Six quantum particles joined as a network of 11 bonds: bounds from springs

Six distinguishable particles of mass 1 move in the three-dimensional continuum at zero total momentum. They are bonded along 12, 13, 15, 16, 25, 26, 34, 35, 36, 45, 46, and H = Σpᵢ²/2mᵢ + Σ_bonds v(r), with ħ = 1. Bound the ground-state energy E for v = √r and v = r⁴.

Bounds are rounded outwards (lower ones down, upper ones up), and the constants in their formulas in the safe direction. Percentages come from the printed numbers.

If the kinetic energy is at least Σap², with each p conjugate to its bond, then E is at least the sum of the lowest levels e(a) of ap² + v. The naive split divides each particle's 1/2m equally among its bonds. Any springs kr²/2 on the bonds give a split that wastes nothing: if their ground state has ⟨r²⟩ = (3/2)D on a bond, then a = kD²/2 and p = Σₗ⟨rₗ·r⟩pₗ/⟨r²⟩ (optimized Hall–Post). In the tables D, a and e are rounded down in turn, and sums count each bond of a row. For k = 1 the normal modes' z = ω² solve (z − 4)²(z − 6)(z² − 8z + 14) = 0, and are 2.59, 4, 4, 5.41, 6, so Σω = ΣD ≈ 10.38.
bonds | naive a | D | a
12, 34 | 1/8 + 1/6 = 7/24 | 0.957900 | 0.458786
13 | 1/8 + 1/8 = 1/4 | 0.915800 | 0.419344
15, 16, 35, 36 | 1/8 + 1/8 = 1/4 | 0.910136 | 0.414173
25, 26, 45, 46 | 1/6 + 1/8 = 7/24 | 0.978057 | 0.478297

For v = √r, scaling gives e(a) ≥ 1.83339 a^(1/5). The best springs obey k ∝ 1/D^(3/4), solved by iteration (0.05 s) and rounded.
bond | naive e | e at k = 1 | tuned k | D | a | e
12 (×2) | 1.432 | 1.568833 | 0.95 | 0.97797 | 0.45430 | 1.565753
13 | 1.389 | 1.540880 | 1 | 0.91945 | 0.42269 | 1.543331
15 (×4) | 1.389 | 1.537061 | 1 | 0.91788 | 0.42125 | 1.542278
25 (×4) | 1.432 | 1.581955 | 0.94 | 1.00214 | 0.47201 | 1.577775
Summing over bonds gives E ≥ 15.537 (naive), 17.154610 (k = 1) and 17.155049 (tuned k). Parabolas α + 0.224 kr²/2 that touch v lie above it, so envelope theory gives Σα + (3/2)Σω ≤ 10.898 + 15.326 × √0.224, and E ≤ 18.152. A Gaussian with variances sD has ⟨H⟩ ≤ 3.8315/s + 13.425 s^(1/4), so E ≤ 17.232 at s = 1.11. Write it as exp(−ρ²/4s). Any function of this hyperradius ρ sees at most −1.0218∇² + 6.9084 √ρ in 15 dimensions, the operator that reproduces those terms, so E ≤ 17.213. A sum of 50 Gaussians reaches 17.191 (14 s).
Thus 17.155049 ≤ E ≤ 17.191. Relative to the best upper bound, the three splits fall short by 9.6%, 0.21% and 0.21%, and the envelope misses by 5.6%. Tuning the springs closes 1% of the gap left at k = 1.

For v = r⁴, scaling gives e(a) ≥ 3.79967 a^(2/3). The best springs obey k ∝ D, solved by iteration (0.05 s) and rounded.
bond | naive e | e at k = 1 | tuned k | D | a | e
12 (×2) | 1.671 | 2.26023 | 0.98 | 0.969656 | 0.460714 | 2.26655
13 | 1.507 | 2.12875 | 0.95 | 0.939156 | 0.418956 | 2.12744
15 (×4) | 1.507 | 2.11122 | 0.94 | 0.930485 | 0.406927 | 2.08652
25 (×4) | 1.671 | 2.32386 | 1 | 0.985035 | 0.485146 | 2.34599
Summing over bonds gives E ≥ 17.561 (naive), 24.38953 (k = 1) and 24.39058 (tuned k). Parabolas α + 3.28 kr²/2 that touch v lie below it, so envelope theory gives Σα + (3/2)Σω ≥ −6.965 + 15.347 × √3.28, and E ≥ 20.829. A Gaussian with variances sD has ⟨H⟩ ≤ 3.8369/s + 151.61 s², so E ≤ 24.699 at s = 0.233. Functions of its hyperradius see at most −1.0232∇² + 0.59455 ρ⁴ in 15 dimensions, so E ≤ 24.604. A sum of 50 Gaussians reaches 24.515 (2.1 s).
Thus 24.39058 ≤ E ≤ 24.515. Relative to the best upper bound, the three splits fall short by 28%, 0.51% and 0.51%, and the envelope misses by 15%. Tuning the springs closes under 1% of the gap left at k = 1.